Quantum Max Cut on a 4-regular graph with 9 vertices and 18 edges, with weights

On 9 qubits, hᵢⱼ = (1 − SWAPᵢⱼ)/2 projects on a singlet. Bound the top eigenvalue λ of Σ w hᵢⱼ over the 18 edges:
w = 3 on 1–2, 1–4, 1–5, 2–7, 2–8, 3–8, 4–5, 5–6, 7–8
w = 2 on 1–6, 2–3, 4–9, 5–9, 7–9, 8–9
w = 1 on 3–4, 3–6, 6–7

Bounds are rounded outwards (lower ones down, upper ones up). Percentages come from the printed bounds, and the share of λ that the matching achieves is rounded down.

Any state's score bounds λ from below. A maximum cut, {1,3,5,7,9} | {2,4,6,8}, misses 1–5, 2–8, 5–9, 7–9, and scores 32/2 as a product state. Singlets on the matching 1–4, 2–7, 3–8, 5–6 leave 1/4 on the other edges, and score 12 + 30/4 = 19.5.

From above, a star of d edges has Σh ≤ (d+1)/2, so the positive parts of 2⟨h⟩ − 1 form a fractional matching. Its dual, yᵢ + yⱼ ≥ w with y = 3/2 on {1…8} and 1/2 on {9}, gives λ ≤ (42 + 12.5)/2 = 27.25.

Squares of Hermitian operators are nonnegative, and expand by h² = h and {hᵢⱼ, hᵢₖ} = (hᵢⱼ + hᵢₖ − hⱼₖ)/2. Images are under (1 2)(3 6)(4 7)(5 8).
  (9 − 5h₁₂ − 6h₁₄ − 2h₁₅ − h₁₆)² = 81 − 42.5h₁₂ − 48h₁₄ − 20h₁₅ − 10.5h₁₆ − 15h₂₄ − 5h₂₅ − 2.5h₂₆ − 6h₄₅ − 3h₄₆ − h₅₆, weight 9, 2 images
  (7 − 4h₁₄ − 2h₃₄ − 3(h₄₅ + h₄₉))² = 49 − 24h₁₄ − 14h₃₄ − 19.5(h₄₅ + h₄₉) − 4h₁₃ − 6(h₁₅ + h₁₉) − 3(h₃₅ + h₃₉) − 4.5h₅₉, weight 11, 2 images
  (10 − 4(h₁₅ + h₅₉) − 5h₄₅ − 6h₅₆)² = 100 − 34(h₁₅ + h₅₉) − 40h₄₅ − 45h₅₆ − 10(h₁₄ + h₄₉) − 12(h₁₆ + h₆₉) − 8h₁₉ − 15h₄₆, weight 7, 2 images
  (10 − 2h₁₆ − 4h₃₆ − 7h₅₆ − 3h₆₇)² = 100 − 22h₁₆ − 40h₃₆ − 59.5h₅₆ − 31.5h₆₇ − 4h₁₃ − 7h₁₅ − 3h₁₇ − 14h₃₅ − 6h₃₇ − 10.5h₅₇, weight 3, 2 images
  (3 − 2(h₁₅ + h₁₆ + h₅₆))² = 9 − 6(h₁₅ + h₁₆ + h₅₆), weight 44, 2 images
  (3 − 2(h₄₅ + h₄₉ + h₅₉))² = 9 − 6(h₄₅ + h₄₉ + h₅₉), weight 37, 2 images
The weighted sum is ≥ 0, with constant 2×9×81 + 2×11×49 + 2×7×100 + 2×3×100 + 2×44×9 + 2×37×9 = 5994. Dropping non-edges, each coefficient of −h should reach 255w:
  1–2: 2×9×42.5 = 765
  1–4, 2–7: 9×48 + 11×24 + 7×10 = 766
  1–5, 2–8: 9×20 + 11×6 + 7×34 + 3×7 + 44×6 = 769
  1–6, 2–3: 9×10.5 + 7×12 + 3×22 + 44×6 = 508.5, short by 1.5 each
  3–4, 6–7: 11×14 + 3×31.5 = 248.5, short by 6.5 each
  3–6: 2×3×40 = 240, short by 15
  3–8, 5–6: 9×1 + 7×45 + 3×59.5 + 44×6 = 766.5
  4–5, 7–8: 9×6 + 11×19.5 + 7×40 + 37×6 = 770.5
  4–9, 7–9: 11×19.5 + 7×10 + 37×6 = 506.5, short by 3.5 each
  5–9, 8–9: 11×4.5 + 7×34 + 37×6 = 509.5, short by 0.5 each
Since h ≤ 1, λ ≤ (5994 + 39)/255 < 23.6589.

Diagonalization certifies 21.48219 ≤ λ ≤ 21.48220. Measured from the lower end, the stars are 27% off and these squares 10%. At level k of a hierarchy, a semidefinite program finds the best sum of squares of degree-k polynomials in Paulis or swaps:
  Pauli level 1 (20 moments): λ ≤ 28.5532, 33% off
  swap level 1 (218 moments): λ ≤ 22.0688, 2.7% off
  Pauli level 2 (218 moments, 0.1 s): λ ≤ 21.7676, 1.3% off
  swap level 1 plus products of two edges (887 moments, 2 s): λ ≤ 21.48220, <0.001% off

Uncertified ⟨h⟩ at swap level 1 (in brackets, the top eigenstate), for one edge of each symmetry class: 0.68 (0.61) on 1–2, 0.68 (0.75) on 1–4, 0.23 (0.11) on 1–5, 0.43 (0.49) on 1–6, 0.53 (0.46) on 3–4, 0.49 (0.39) on 3–6, 0.77 (0.81) on 3–8, 0.50 (0.58) on 4–5, 0.44 (0.30) on 4–9, 0.47 (0.43) on 5–9. The relaxation puts 12.286 on the 36 pairs within {1…9}, where a total spin ≥ 1/2 allows (9 − 1)(9 + 3)/8 = 12. That constraint alone gives 21.8015, closing 46% of the gap.

Total spin 9/2 scores 0. For each lower total spin S, the top eigenvalue, and its bound from swap level 1 with ⟨hS²⟩ = S(S+1)⟨h⟩ imposed:
  S = 7/2, irrep [8,1], dimension 9 − 1 = 8: x/2 ≈ 8.094, where x⁴ − 42x³ + 610x² − 3524x + 6692 = 0; bound 8.289
  S = 5/2, irrep [7,2], dimension 36 − 9 = 27: 14.605; bound 14.927
  S = 3/2, irrep [6,3], dimension 84 − 36 = 48: 19.031; bound 19.455
  S = 1/2, irrep [5,4], dimension 126 − 84 = 42: 21.482; bound 21.789
Only S = 1/2 has a bound reaching λ.

By the printed squares alone, the matching achieves 19.5/23.6589 ≥ 82.4% of λ.